Kambe's coupling scheme for a Heisenberg magnet on a graph of six sites and nine bonds

Site i has spin sᵢ and spin vector Sᵢ (ħ = 1). Find the lowest eigenvalue E₀, and the fields h at which the magnetization jumps when −hΣᵢ Sᵢᶻ is added, for
  (a) H = S₁·S₅ + S₁·S₆ + S₂·S₅ + S₂·S₆ + S₃·S₄ + S₃·S₅ + S₃·S₆ + S₄·S₅ + S₄·S₆, with spin 1/2 on sites 1 and 2; 3/2 on sites 3, 4, 5 and 6
  (b) H = 2S₁·S₅ + 2S₁·S₆ + 2S₂·S₅ + 2S₂·S₆ − S₃·S₄ + 2S₃·S₅ + 2S₃·S₆ + 2S₄·S₅ + 2S₄·S₆, with all spins 1
  (c) H = 3S₁·S₅ + 3S₁·S₆ + 3S₂·S₅ + 3S₂·S₆ + 5S₃·S₄ + 3S₃·S₅ + 3S₃·S₆ + 3S₄·S₅ + 3S₄·S₆, with all spins 1/2
  (d) H = S₁·S₅ + S₁·S₆ + S₂·S₅ + S₂·S₆ + S₃·S₄ + S₃·S₅ + S₃·S₆ + S₄·S₅ + S₄·S₆, with all spins 1/2

(a) Let A = S₁ + S₂, B = S₃ + S₄, C = A + B, D = S₅ + S₆, S = C + D. Then
  H = S₃·S₄ + C·D = (1/2)B² − (1/2)C² − (1/2)D² + (1/2)S² − 15/4.
These squares commute, a group of spin p has the square p(p + 1), and only the triangle rule ties their spins. For each spin of each group, keep the least sum of the terms within it, with the spins of its two parts that reach it:
  For A, spin 0 gives 0; 1 gives 0
  For B, spin 0 gives 0; 1 gives 1; 2 gives 3; 3 gives 6
  For C, spin 0 from (0, 0) gives 0; 1 from (1, 0) gives −1; 2 from (1, 1) gives 1 − 3 = −2; 3 from (1, 2) gives 3 − 6 = −3; 4 from (1, 3) gives 6 − 10 = −4
  For D, spin 0 gives 0; 1 gives −1; 2 gives −3; 3 gives −6
  For S, spin 0 from (3, 3) gives −3 − 6 = −9; 1 from (4, 3) gives −4 − 6 + 1 = −9; 2 from (4, 3) gives −4 − 6 + 3 = −7; 3 from (4, 3) gives −4 − 6 + 6 = −4; 4 from (4, 3) gives −4 − 6 + 10 = 0; 5 from (4, 3) gives −4 − 6 + 15 = 5; 6 from (4, 3) gives −4 − 6 + 21 = 11; 7 from (4, 3) gives −4 − 6 + 28 = 18

So E₀ = −9 − 15/4 = −51/4, at total spin 0 or 1. Minimizing each square separately would give −79/4, 55% too low. The slopes of the lower convex hull of the last line are the fields: the magnetization jumps to 2 at h = 2, to 3 at h = 3, to 4 at h = 4, to 5 at h = 5, to 6 at h = 6 and to 7 at h = 7.

(b) With the same groups,
  H = −S₃·S₄ + 2C·D = −(1/2)B² − C² − D² + S² + 2.
The least partial sums are
  For A, spin 0 gives 0; 1 gives 0; 2 gives 0
  For B, spin 0 gives 0; 1 gives −1; 2 gives −3
  For C, spin 0 from (2, 2) gives −3; 1 from (1, 2) gives −3 − 2 = −5; 2 from (0, 2) gives −3 − 6 = −9; 3 from (1, 2) gives −3 − 12 = −15; 4 from (2, 2) gives −3 − 20 = −23
  For D, spin 0 gives 0; 1 gives −2; 2 gives −6
  For S, spin 0 from (2, 2) gives −9 − 6 = −15; 1 from (3, 2) gives −15 − 6 + 2 = −19; 2 from (4, 2) gives −23 − 6 + 6 = −23; 3 from (4, 2) gives −23 − 6 + 12 = −17; 4 from (4, 2) gives −23 − 6 + 20 = −9; 5 from (4, 2) gives −23 − 6 + 30 = 1; 6 from (4, 2) gives −23 − 6 + 42 = 13

So E₀ = −23 + 2 = −21, at total spin 2. Minimizing each square separately would give −27, 29% too low. The magnetization jumps to 3 at h = 6, to 4 at h = 8, to 5 at h = 10 and to 6 at h = 12.

(c) With the same groups,
  H = 5S₃·S₄ + 3C·D = (5/2)B² − (3/2)C² − (3/2)D² + (3/2)S² − 15/4.
The least partial sums are
  For A, spin 0 gives 0; 1 gives 0
  For B, spin 0 gives 0; 1 gives 5
  For C, spin 0 from (0, 0) gives 0; 1 from (1, 0) gives −3; 2 from (1, 1) gives 5 − 9 = −4
  For D, spin 0 gives 0; 1 gives −3
  For S, spin 0 from (1, 1) gives −3 − 3 = −6; 1 from (2, 1) gives −4 − 3 + 3 = −4; 2 from (2, 1) gives −4 − 3 + 9 = 2; 3 from (2, 1) gives −4 − 3 + 18 = 11

So E₀ = −6 − 15/4 = −39/4, at total spin 0. Minimizing each square separately would give −63/4, 62% too low. The magnetization jumps to 1 at h = 2, to 2 at h = 6 and to 3 at h = 9.

(d) With the same groups,
  H = S₃·S₄ + C·D = (1/2)B² − (1/2)C² − (1/2)D² + (1/2)S² − 3/4.
The least partial sums are
  For A, spin 0 gives 0; 1 gives 0
  For B, spin 0 gives 0; 1 gives 1
  For C, spin 0 from (0, 0) gives 0; 1 from (1, 0) gives −1; 2 from (1, 1) gives 1 − 3 = −2
  For D, spin 0 gives 0; 1 gives −1
  For S, spin 0 from (1, 1) gives −1 − 1 = −2; 1 from (2, 1) gives −2 − 1 + 1 = −2; 2 from (2, 1) gives −2 − 1 + 3 = 0; 3 from (2, 1) gives −2 − 1 + 6 = 3

So E₀ = −2 − 3/4 = −11/4, at total spin 0 or 1. Minimizing each square separately would give −19/4, 73% too low. The magnetization jumps to 2 at h = 2 and to 3 at h = 3.